Sums of squares for a spin-½ chain with XIX, XX and XZ terms

Each site n ∈ ℤ has a spin ½, with Pauli matrices Xₙ, Yₙ, Zₙ, and

H = Σₙ [XₙXₙ₊₂ − 0.5 XₙXₙ₊₁ − 1.5 XₙZₙ₊₁].

Bound the ground-state energy per site, e, by writing H as a constant plus squares.

Bounds are rounded outwards (lower ones down, upper ones up), but values after ≈ are rounded to the nearest. Gaps come from the printed numbers.

Term by term, e ≥ −3. Anticommuting terms do better, with a term shared among its translates where that helps: (−0.75X₁Z₂ − 0.5X₂X₃ − 0.75X₂Z₃)² = 1.375, which leaves X₁X₃, so e ≥ −√1.375 − 1 ≥ −2.173.

A square A†A has a nonnegative mean, and a Pauli string's lies in [−1, 1]. Write ≃ for equality once summed over translates.
A = 11 − 2X₂X₃ − 9X₂Z₃ + 6X₁X₃ has A†A = 242 − 24X₁X₂ − 44X₂X₃ − 198X₂Z₃ + 132X₁X₃ ≃ 242 − 68X₁X₂ − 198X₁Z₂ + 132X₁X₃.
The summand of H is then ≃ (1/132) A†A − 11/6 + (1/66) X₁X₂, so e ≥ −11/6 − 1/66 = −61/33 ≈ −1.8485.

A better choice:
B = 9 − 6X₂Z₃ − 4X₃Z₄ + 2Y₁Y₃ + 3X₃X₅ has B†B = 146 − 108X₂Z₃ − 72X₃Z₄ − 24Z₄X₅ + 36Y₁Y₃ + 54X₃X₅ ≃ 146 − 180X₁Z₂ − 24Z₁X₂ + 54X₁X₃ + 36Y₁Y₃.
C = 12 − iY₁ + 2iY₂ − 2X₁Z₂ + 3Z₁X₂ − 3X₂X₃ − 6X₂Z₃ − Z₂X₃ + 9X₁X₃ − 2Y₁Y₃ has C†C = 293 − 68X₁X₂ − 66X₁Z₂ − 16Y₁Y₂ + 72Z₁X₂ − 16Z₁Z₂ − 76X₂X₃ − 144X₂Z₃ + 12Y₂Y₃ − 48Z₂X₃ + 24Z₂Z₃ + 220X₁X₃ − 48Y₁Y₃ ≃ 293 − 144X₁X₂ − 210X₁Z₂ − 4Y₁Y₂ + 24Z₁X₂ + 8Z₁Z₂ + 220X₁X₃ − 48Y₁Y₃.
The summand of H is then ≃ 0.0043 B†B + 0.00347 C†C − 1.64451 − 0.00032 X₁X₂ + 0.0027 X₁Z₂ + 0.01388 Y₁Y₂ + 0.01992 Z₁X₂ − 0.02776 Z₁Z₂ + 0.0044 X₁X₃ + 0.01176 Y₁Y₃, so e ≥ −1.72525, after subtracting the sizes of the leftover strings.

A better choice:
D = 12 + iY₃ − 8X₂Z₃ − 2X₃X₄ − 5X₃Z₄ + 3Y₁Y₃ + 5X₃X₅ has D†D = 272 − 16X₂X₃ − 192X₂Z₃ − 48X₃X₄ − 120X₃Z₄ + 4Z₃X₄ + 10Z₃Z₄ − 20X₄X₅ − 50Z₄X₅ + 72Y₁Y₃ + 120X₃X₅ − 10Z₃X₅ ≃ 272 − 84X₁X₂ − 312X₁Z₂ − 46Z₁X₂ + 10Z₁Z₂ + 120X₁X₃ + 72Y₁Y₃ − 10Z₁X₃.
E = 1 + 3iY₁ + 3iY₂ + 7iY₃ − 8X₃X₄ − 5X₄X₅ + X₃X₅ has E†E = 158 + 18Y₁Y₂ + 42Y₂Y₃ − 26X₃X₄ + 112Z₃X₄ − 26X₄X₅ + 42Y₁Y₃ + 82X₃X₅ − 14Z₃X₅ ≃ 158 − 52X₁X₂ + 60Y₁Y₂ + 112Z₁X₂ + 82X₁X₃ + 42Y₁Y₃ − 14Z₁X₃.
F = 8 − iY₁ + iY₂ − 3X₁Z₂ − Y₁Y₂ + 3Z₁X₂ − X₂X₃ − 4X₂Z₃ − 2Z₂X₃ + 6X₁X₃ − 2Y₁Y₃ has F†F = 146 − 24X₁X₂ − 78X₁Z₂ − 36Y₁Y₂ + 54Z₁X₂ − 12Z₁Z₂ − 20X₂X₃ − 64X₂Z₃ + 20Y₂Y₃ − 66Z₂X₃ + 8Z₂Z₃ + 108X₁X₃ − 32Y₁Y₃ + 6Z₁X₃ ≃ 146 − 44X₁X₂ − 142X₁Z₂ − 16Y₁Y₂ − 12Z₁X₂ − 4Z₁Z₂ + 108X₁X₃ − 32Y₁Y₃ + 6Z₁X₃.
The summand of H is then ≃ 0.00188 D†D + 0.00142 E†E + 0.0061 F†F − 1.62632 + 0.00016 X₁X₂ − 0.04724 X₁Z₂ + 0.0124 Y₁Y₂ + 0.00064 Z₁X₂ + 0.0056 Z₁Z₂ − 0.00084 X₁X₃ + 0.0002 Y₁Y₃ + 0.00208 Z₁X₃, so e ≥ −1.69548, after subtracting the sizes of the leftover strings.

Matrix-product states of bond dimension χ give e ≤ −1.472 (χ = 2), −1.486 (χ = 4), −1.500 (χ = 8), −1.501 (χ = 16) and −1.502 (χ = 32). From its unrounded means, the best has ⟨D†D⟩ = 33.3, ⟨E†E⟩ = 26 and ⟨F†F⟩ = 8.7. With their weights these contribute 0.063 + 0.037 + 0.053 = 0.153 to its excess of about 0.193 over −1.69548, and the leftover strings the rest. The best product state found has −1.401, which puts the correlation energy at about 0.101. Gaps to −1.502 below are fractions of that.

A semidefinite program finds the best squares built from all strings, of limited length, in a window of sites, with leftover terms of H bounded by their size:

most factors | most sites spanned | window | strings | e ≥ | gap | time
1 | 1 | 4 | 13 | −2.523 | 10× | 0.02 s
1 | 1 | 12 | 37 | −2.523 | 10× | 0.03 s
2 | 2 | 4 | 40 | −1.687 | 183% | 0.03 s
2 | 2 | 10 | 112 | −1.593 | 90% | 0.2 s
2 | 3 | 6 | 100 | −1.588 | 85% | 0.1 s
3 | 3 | 4 | 112 | −1.687 | 183% | 0.07 s
3 | 3 | 6 | 208 | −1.568 | 65% | 0.6 s
2 | 3 | 10 | 184 | −1.562 | 59% | 0.9 s
3 | 3 | 8 | 304 | −1.544 | 42% | 4 s
3 | 4 | 6 | 397 | −1.566 | 63% | 3 s

So −1.544 ≤ e ≤ −1.502. The lower bound comes from the row (3, 3, 8), by a separate certificate that is not printed.

uncertified mean | best row's optimum | trial state
XₙXₙ₊₂ | −0.642 | −0.629
XₙXₙ₊₁ | 0.052 | 0.059
XₙZₙ₊₁ | 0.583 | 0.562
YₙYₙ₊₁ | −0.218 | −0.196
ZₙXₙ₊₁ | −0.575 | −0.549
ZₙZₙ₊₁ | 0.042 | 0.046
YₙYₙ₊₂ | −0.172 | −0.133
ZₙXₙ₊₂ | −0.099 | −0.107